Choosing moments to bound the energy of cytosine in the Hubbard model

The molecule is C₄H₅N₃O, with the SMILES NC1=NC(=O)NC=C1. Its eight heavy atoms, numbered in that order, have one π orbital each, and the eight bonds are 1–2–3–4–5, 6–7–8, 2–8 and 4–6. The Hamiltonian is H = −t Σ hᵢⱼ + Σ εᵢnᵢ + U Σ nᵢ↑nᵢ↓, where hᵢⱼ = Σσ (c†ᵢσ cⱼσ + h.c.) hops along a bond. Here t = 1 and U = 2, so energies are in units of t. The site energy εᵢ is −2.5 on nitrogens 1 and 6, −0.5 on nitrogen 3, −1 on oxygen 5, and 0 elsewhere.

E₀ is the lowest energy of this finite lattice model with 10 π electrons. Which of 10 families of constraints raise a lower bound on it most cheaply?

Bounds are rounded outwards (lower ones down, upper ones up), and in the table of candidates, shares between 1.5% and 2% are rounded down. Unless stated otherwise, gaps and percentages come from the printed numbers.

The Hückel levels are −3.285, −2.934, −1.733, −1.320, −0.787, 0.622, 1.092 and 1.845, so 10 free electrons close a shell below a gap of 1.409, at a total of −20.12. With the interaction, the best determinant found gives E₀ ≤ −13.1600, and a Lanczos vector of spin 0 over 3136 determinants gives E₀ ≤ −13.5087. Their difference, 0.3487, serves as the correlation energy.

A ground state makes the matrix ⟨A†B⟩ positive semidefinite for A, B in any list of operators, and has ⟨A†(Σnᵢ − 10)⟩ = 0, so the least ⟨H⟩ under these conditions is a lower bound. The first list has 1, cᵢσ, nᵢ, nᵢ↑nᵢ↓, cᵢ↑cᵢ↓, the spins Sᵢ and their adjoints. Averaging over spin rotations leaves 212 unknown moments, and the bound is −15.7068. No state has the optimal moments found. They make atom 4 empty, single and double with probabilities p₀ = 0.000, p₁ = 1.000 and p₂ = 0.000, for which Cauchy–Schwarz limits √(⟨h₃₄⟩² + ⟨h₄₅⟩² + ⟨h₄₆⟩²) to √(8p₁)(√p₀ + √p₂) = 0.00, yet they have √(1.040² + 1.438² + 0.787²) = 1.94.

At atom 2 the equations of motion are
  [c₂↑, H] = −c₁↑ − c₃↑ − c₈↑ + 2n₂↓c₂↑,
  [n₂↓c₂↑, H] = 2n₂↓c₂↑ − (n₂↓c₁↑ − S⁻₂c₁↓ + c†₁↓c₂↑c₂↓) − (n₂↓c₃↑ − S⁻₂c₃↓ + c†₃↓c₂↑c₂↓) − (n₂↓c₈↑ − S⁻₂c₈↓ + c†₈↓c₂↑c₂↓).
They suggest some of these 10 candidates, each taken together with adjoints, spin-rotated images and i ↔ j:
- Hubbard operators: nᵢ↓cᵢ↑ on the 8 atoms
- bond hops: c†ᵢσ cⱼσ′ on the 8 bonds
- spin-dressed electrons: Sᶻᵢcⱼ↑ + S⁻ᵢcⱼ↓ on the 8 bonds
- charge-dressed electrons: nᵢcⱼ↑ on the 8 bonds
- pair-dressed holes: c†ⱼ↓cᵢ↑cᵢ↓ on the 8 bonds
- spin-3/2 operators: S⁺ᵢcⱼ↓ on the 8 bonds
- distant spin dressings: Sᶻᵢcₖ↑ + S⁻ᵢcₖ↓ on the 10 pairs i, k two bonds apart
- distant pairs: cᵢσ cₖσ′ on the 10 pairs i, k two bonds apart
- two-site density matrices: ρ ⪰ 0 on the 8 bonds
- stationarity conditions: ⟨[H, A†B]⟩ = 0, true of any eigenstate, for A and B of the form cᵢ↑ or nᵢ↓cᵢ↑

Each round tries every candidate left. The table gives the share of the remaining gap that it closes, and in brackets the moments that it adds. Of those that close at least 2% and a third of the round's largest share, the best per added moment is kept. A row ends when its family is kept. We stop after six rounds. Figures for sets whose bounds aren't printed use unrounded values.

candidate | round 1 | round 2 | round 3 | round 4 | round 5 | round 6
Hubbard operators | 91% (84) | 86% (60)
bond hops | 80% (262) | 67% (246) | 11% (246) | 6% (216) | 3% (176) | 10% (156)
spin-dressed electrons | 0% (222) | 46% (198) | 66% (294)
charge-dressed electrons | 51% (222) | 30% (198) | 35% (294) | 22% (448) | 20% (616) | 44% (770)
pair-dressed holes | 51% (204) | 26% (188) | 17% (284) | 21% (438) | 22% (606)
spin-3/2 operators | 0% (158) | 5% (142) | 0% (142) | 9% (72) | 0.3% (46) | 0.1% (46)
distant spin dressings | 0% (313) | 9% (313) | 24% (379) | 44% (599)
distant pairs | 1.9% (170) | 5% (170) | 0% (150) | 2% (150) | 0% (133) | 0.1% (103)
two-site density matrices | 41% (24)
stationarity conditions | 0% (112) | 1% (104) | 13% (78) | 6% (78) | 2% (78) | 8% (68)

round | added | moments | largest block | seconds for the kept set | E₀ ≥ | gap/correlation energy
1 | two-site density matrices | 236 | 16 | 0.2 | −14.7976 | 370%
2 | Hubbard operators | 296 | 16 | 0.2 | −13.6938 | 53%
3 | spin-dressed electrons | 590 | 32 | 0.5 | −13.5717 | 18%
4 | distant spin dressings | 1189 | 52 | 2.8 | −13.5438 | 10%
5 | pair-dressed holes | 1795 | 68 | 5.1 | −13.5361 | 7.9%
6 | charge-dressed electrons | 2565 | 84 | 14 | −13.5240 | 4.4%

The spin-dressed electrons work together with the two-site density matrices: they raise the bound by under 0.001 in round 1, but by 0.591 in round 2. Once the Hubbard operators are in, the gain from bond hops falls from 0.867 to 0.020. Leaving one family out of the final set multiplies its gap by 1.00 (two-site density matrices), 11 (Hubbard operators), 3.7 (spin-dressed electrons), 2.0 (distant spin dressings), 1.84 (pair-dressed holes) and 1.79 (charge-dressed electrons).

Here are some uncertified moments of the optima found, beside the trial state's. Some spin correlations are left out.

moment | round 1 | round 2 | round 6 | trial state
⟨n₁⟩ | 1.905 | 1.860 | 1.853 | 1.852
⟨n₂⟩ | 0.987 | 0.911 | 0.885 | 0.882
⟨n₃⟩ | 1.040 | 1.162 | 1.205 | 1.209
⟨n₄⟩ | 0.924 | 0.909 | 0.890 | 0.887
⟨n₅⟩ | 1.488 | 1.456 | 1.502 | 1.506
⟨n₁↑n₁↓⟩ | 0.906 | 0.862 | 0.855 | 0.855
⟨n₂↑n₂↓⟩ | 0.057 | 0.125 | 0.142 | 0.144
⟨n₃↑n₃↓⟩ | 0.082 | 0.239 | 0.300 | 0.306
⟨n₄↑n₄↓⟩ | 0.070 | 0.151 | 0.149 | 0.149
⟨n₅↑n₅↓⟩ | 0.506 | 0.478 | 0.528 | 0.532
⟨h₁₂⟩ | 0.593 | 0.765 | 0.785 | 0.789
⟨h₂₃⟩ | 1.254 | 1.251 | 1.318 | 1.329
⟨h₂₈⟩ | 1.262 | 1.013 | 0.974 | 0.964
⟨h₃₄⟩ | 1.243 | 1.018 | 0.989 | 0.985
⟨h₄₅⟩ | 1.227 | 1.375 | 1.379 | 1.385
⟨S₁·S₂⟩ | – | – | −0.063 | −0.065
⟨S₂·S₃⟩ | – | – | −0.249 | −0.246
⟨S₂·S₈⟩ | – | – | −0.136 | −0.127
⟨S₃·S₄⟩ | – | – | −0.131 | −0.127

The mean occupations per one-electron orbital, each rounded on its own, are:

level | round 1 | round 2 | round 6 | trial state
−3.285 | 1.980 | 1.988 | 1.981 | 1.981
−2.934 | 1.983 | 1.987 | 1.980 | 1.980
−1.733 | 1.984 | 1.966 | 1.959 | 1.959
−1.320 | 1.929 | 1.937 | 1.955 | 1.956
−0.787 | 1.910 | 1.776 | 1.907 | 1.920
0.622 | 0.179 | 0.213 | 0.101 | 0.092
1.092 | 0.027 | 0.096 | 0.076 | 0.070
1.845 | 0.008 | 0.036 | 0.041 | 0.043

With the multipliers checked in interval arithmetic, the families kept give −13.5240 ≤ E₀ ≤ −13.5087.